Two-electron density-matrix bounds for triplet CuP, (10e, 7o)

The bond length is set to 2.12 Å. H is the Coulomb Hamiltonian of 10 electrons in the 7 natural orbitals of a ³A₂ CASSCF/cc-pVDZ solution, with 17 inner orbitals (10 a₁, 1 a₂, 3 b₁, 3 b₂) kept full. This finite model is defined by its integrals in double precision, and its lower bounds say nothing about the continuum.

Orbitals (C2v labels; main atomic weights; outer means beyond the valence shells):
1 (a₁): σ; P 3p 68%, Cu 4s 20%
2 (b₁), 3 (b₂): Cu 3dπ
4 (a₁): Cu 3dσ
5 (b₁), 6 (b₂): P 3pπ
7 (a₁): partly outer Cu dσ

The determinant Φ with occupations |2222110⟩ and unpaired spins up lies at −1979.6736 hartree. E is H's lowest triplet eigenvalue, in millihartree (mEh) from there, and −E will be called the correlation energy. How closely does each positivity condition bound E, and what does it forbid?

Energy bounds are rounded outwards (lower ones down, upper ones up). The gaps and percentages that follow come from the printed numbers, and are rounded down where marked ≥.

⟨H⟩ is linear in the one- and two-electron density matrices (the moments), so its minimum under conditions that every state obeys is a lower bound, here certified in interval arithmetic. The minimizing moments are called the optimum. With annihilators a, occupations n = a†a and their total N, ⟨B†B⟩ ≥ 0 for any linear combination B of monomials aa (D), a†a† (Q) or a†a (G). For aaa (T1) or a†aa (T2), the three-electron terms cancel in ⟨B†B + BB†⟩ ≥ 0. With S_z = S = 1, the sum rules are ⟨X(N↑ − 6)⟩ = ⟨X(N↓ − 4)⟩ = ⟨XS₊⟩ = 0 for X = 1 or a†a. They fix 15 ↑↑, 24 ↑↓ and 6 ↓↓ electron pairs, and 0, 3 and 3 hole pairs. The 503 distinct moments fill blocks of these sizes.
operators | A₁ | A₂ | B₁ | B₂
D, Q, ΔS_z = 0 | 17 | 8 | 12 | 12
D, Q, ΔS_z = ±1 | 5 | 4 | 6 | 6
G, ΔS_z = 0 | 34 | 16 | 24 | 24
G, ΔS_z = ±1 | 17 | 8 | 12 | 12
T1, ΔS_z = ±1/2 | 39 | 36 | 36 | 36
T1, ΔS_z = ±3/2 | 7 | 12 | 8 | 8
T2, ΔS_z = ±1/2 | 138 | 108 | 122 | 122
T2, ΔS_z = ±3/2 | 39 | 36 | 36 | 36

H couples Φ by V = 165 mEh to a function with occupations |2220112⟩ that lies Δ = 1929 above it, so those two alone reach about Δ/2 − √(V² + Δ²/4) = −14. Full CI (56 ³A₂ functions) gives a state Ψ with the leading weights |2222110⟩ 0.989, |2220112⟩ 0.0068, |2121211⟩ 0.0015, |2211121⟩ 0.0015, |0222112⟩ 0.00068 and occupations 1.998, 1.998, 1.998, 1.983, 1.002, 1.002, 0.019. Ψ proves E ≤ −20.6615 and is numerically exact, so a lower bound's gap to that is its own slack. Among cheaper upper bounds, CISD (31 functions) gives −19.89 and CISDT (51 functions) gives −20.6585, with excitations counted by orbital occupations.

In the ladder, Pauli caps each spin orbital at one electron. An eigenvalue is the least value of a condition's mean square over B with coefficients of norm 1, and the last column has those below −10⁻⁵ of the next two conditions, at each optimum.
conditions | E ≥ | gap | gap over −E | seconds | eigenvalues
D | −9897 | 9876.3385 | 47801% | 0.07 | Q −4.0, G −15
D+Pauli | −8166 | 8145.3385 | 39423% | 0.09 | Q −1.0, G −7.6
DQ | −51.4 | 30.7385 | 149% | 0.1 | G −0.14, T1 −0.062
DG | −23.39 | 2.7285 | 13% | 0.2 | Q −0.0076, T1 −0.0056
DQG | −20.967 | 0.3055 | 1.5% | 0.3 | T1 −0.00044, T2 −0.0012
DQG+T1 | −20.7869 | 0.1254 | 0.61% | 0.7 | T2 −0.00033
DQG+T2 | −20.6619 | 0.0004 | 0.0019% | 4.2 | –
DQG+T1+T2 | −20.6619 | 0.0004 | 0.0019% | 4.7 | –

D alone lets orbital 4 [Cu 3dσ] hold 4.12 electrons, and Pauli closes 18% of the D gap.

The D+Pauli optimum violates Q, for example on orbitals 2 [Cu 3dπ] and 5 [P 3pπ]. For B = a†₂↑a†₅↑, B†B = (1−n₂↑)(1−n₅↑) = 1 − n₂↑ − n₅↑ + n₂↑n₅↑ has the rounded mean 0.000 in Ψ, but −1.000 in that optimum. In all, Q closes 99.6% of the D+Pauli gap. Imposing this inequality alone gains next to nothing. All of Q on these 2 orbitals gives E ≥ −7900, or 3.3% of the gain from Q.

The DQ optimum violates G, for example on orbitals 2 [Cu 3dπ], 4 [Cu 3dσ], 5 [P 3pπ] and 7 [partly outer Cu dσ]. Take B₁ = a†₇↓a₄↓, B₂ = a†₅↓a₂↓ and B₃ = a†₄↑a₇↑.
rounded mean of | Ψ | DQ
B₁†B₁ = n₄↓(1−n₇↓) = n₄↓ − n₄↓n₇↓ | 0.991 | 0.973
B₂†B₂ = n₂↓(1−n₅↓) = n₂↓ − n₂↓n₅↓ | 0.998 | 0.937
B₃†B₃ = (1−n₄↑)n₇↑ = n₇↑ − n₄↑n₇↑ | 0.009 | 0.020
B₁†B₂ = a†₄↓a₇↓a†₅↓a₂↓ = −a†₄↓a†₅↓a₇↓a₂↓ | 0.003 | 0.003
B₁†B₃ = a†₄↓a₇↓a†₄↑a₇↑ = a†₄↑a†₄↓a₇↓a₇↑ | −0.082 | −0.136
B₂†B₃ = a†₂↓a₅↓a†₄↑a₇↑ = a†₂↓a†₄↑a₇↑a₅↓ | −0.028 | −0.134
For B = B₁ + B₂ + 5B₃, the last column gives ⟨B†B⟩ = 0.973 + 0.937 + 25×0.020 + 2×0.003 − 10×0.136 − 10×0.134 = −0.284, against 1.120 in Ψ. In all, G closes 99.0% of the DQ gap. Imposing this 3×3 block alone gives E ≥ −46.3, or 17% of the gain from G. All of G on these 4 orbitals gives E ≥ −39.03, or 41% of that gain.

The DG optimum violates Q, for example on orbitals 4 [Cu 3dσ] and 7 [partly outer Cu dσ]. Take B₁ = a†₇↑a†₇↓ and B₂ = a†₄↑a†₄↓.
rounded mean of | Ψ | DG
B₁†B₁ = (1−n₇↑)(1−n₇↓) = 1 − n₇↑ − n₇↓ + n₇↑n₇↓ | 0.9889 | 0.9865
B₂†B₂ = (1−n₄↑)(1−n₄↓) = 1 − n₄↑ − n₄↓ + n₄↑n₄↓ | 0.0071 | 0.0048
B₁†B₂ = a₇↓a₇↑a†₄↑a†₄↓ = a†₄↑a†₄↓a₇↓a₇↑ | −0.0821 | −0.0832
In the last column the cross term's size exceeds the Cauchy–Schwarz limit √(0.9865×0.0048) = 0.0688. For B = B₁ + 9B₂, ⟨B†B⟩ = 0.9865 + 81×0.0048 − 18×0.0832 = −0.1223, against 0.0862 in Ψ. In all, Q closes 89% of the DG gap. Imposing this 2×2 block alone gives E ≥ −23.20, or 7.8% of the gain from Q. All of Q on these 2 orbitals gives E ≥ −23.18, or 8.7% of that gain.

The DQG optimum violates T1, for example on orbitals 1 [σ], 4 [Cu 3dσ] and 7 [partly outer Cu dσ]. For B = a₇↓a₄↓a₁↓ (braces are anticommutators), {B†, B} = n₁↓n₄↓n₇↓ + (1−n₁↓)(1−n₄↓)(1−n₇↓) = 1 − n₁↓ − n₄↓ − n₇↓ + n₁↓n₄↓ + n₁↓n₇↓ + n₄↓n₇↓ has the rounded mean 0.0000 in Ψ, but −0.0002 in that optimum. In all, T1 closes 59% of the DQG gap. Imposing this inequality alone gives E ≥ −20.947, or 11% of the gain from T1. All of T1 on these 3 orbitals gives E ≥ −20.873, or 52% of that gain.

The DQG optimum violates T2, for example on orbitals 1 [σ], 4 [Cu 3dσ] and 7 [partly outer Cu dσ]. Take B₁ = a†₇↑a₄↓a₁↓ and B₂ = a†₁↑a₇↓a₄↓.
rounded mean of | Ψ | DQG
{B₁†, B₁} = n₁↓n₄↓(1−n₇↑) + (1−n₁↓)(1−n₄↓)n₇↑ = n₇↑ + n₁↓n₄↓ − n₁↓n₇↑ − n₄↓n₇↑ | 0.98893 | 0.98890
{B₂†, B₂} = (1−n₁↑)n₄↓n₇↓ + n₁↑(1−n₄↓)(1−n₇↓) | 0.00071 | 0.00067
{B₁†, B₂} = [n₄↓ + (1−n₄↓)]a†₁↑a†₁↓a₇↓a₇↑ = a†₁↑a†₁↓a₇↓a₇↑ | −0.02595 | −0.03066
In the last column the cross term's size exceeds the Cauchy–Schwarz limit √(0.98890×0.00067) = 0.02574. For B = B₁ + 25B₂, ⟨B†B + BB†⟩ = 0.98890 + 625×0.00067 − 50×0.03066 = −0.12535, against 0.13518 in Ψ. In all, T2 closes 99.9% of the DQG gap. Imposing this 2×2 block alone gives E ≥ −20.943, or 7.9% of the gain from T2. All of T2 on these 3 orbitals gives E ≥ −20.8578, or 36% of that gain.

The DQG+T1 optimum violates T2, for example on orbitals 1 [σ], 4 [Cu 3dσ] and 7 [partly outer Cu dσ]. Take B₁ = a†₇↑a₇↓a₁↓ and B₂ = a†₇↑a₇↓a₄↓.
rounded mean of | Ψ | DQG+T1
{B₁†, B₁} = n₁↓(1−n₇↑)n₇↓ + (1−n₁↓)n₇↑(1−n₇↓) = n₇↑ − n₁↓n₇↑ + n₁↓n₇↓ − n₇↑n₇↓ | 0.00144 | 0.00145
{B₂†, B₂} = n₄↓(1−n₇↑)n₇↓ + (1−n₄↓)n₇↑(1−n₇↓) | 0.00011 | 0.00006
{B₁†, B₂} = [(1−n₇↑)n₇↓ − n₇↑(1−n₇↓)]a†₁↓a₄↓ = −(n₇↑ − n₇↓)a†₁↓a₄↓ | −0.00032 | −0.00040
In the last column the cross term's size exceeds the Cauchy–Schwarz limit √(0.00145×0.00006) = 0.00029. For B = B₁ + 3B₂, ⟨B†B + BB†⟩ = 0.00145 + 9×0.00006 − 6×0.00040 = −0.00041, against 0.00051 in Ψ. In all, T2 closes 99.7% of the DQG+T1 gap. Imposing this 2×2 block alone gives E ≥ −20.7833, or 2.9% of the gain from T2. All of T2 on these 3 orbitals gives E ≥ −20.7670, or 16% of that gain.

The optima's moments, here and above, are uncertified. In this selection, n with no arrow counts both spins, and S is an orbital's spin.
rounded mean of | Ψ | DQG+T1+T2 | DQG+T1 | DQG | DQ
n₁ | 1.998 | 1.998 | 1.998 | 1.998 | 1.981
n₂, n₃ | 1.998 | 1.998 | 1.998 | 1.998 | 1.948
n₄ | 1.983 | 1.983 | 1.983 | 1.983 | 1.956
n₅, n₆ | 1.002 | 1.002 | 1.002 | 1.003 | 1.058
n₇ | 0.019 | 0.019 | 0.019 | 0.019 | 0.050
a†₇↑a†₇↓a₄↓a₄↑ | −0.082 | −0.082 | −0.082 | −0.082 | −0.136
a†₇↑a†₇↓a₁↓a₁↑ | −0.026 | −0.026 | −0.027 | −0.031 | −0.068
S₅·S₆ | 0.249 | 0.249 | 0.249 | 0.249 | 0.222

So −20.6619 ≤ E ≤ −20.6615. CISD provably holds at least 19.89/20.967 ≥ 94.8% of the correlation energy by DQG, and 19.89/20.6619 ≥ 96.2% by DQG+T1+T2.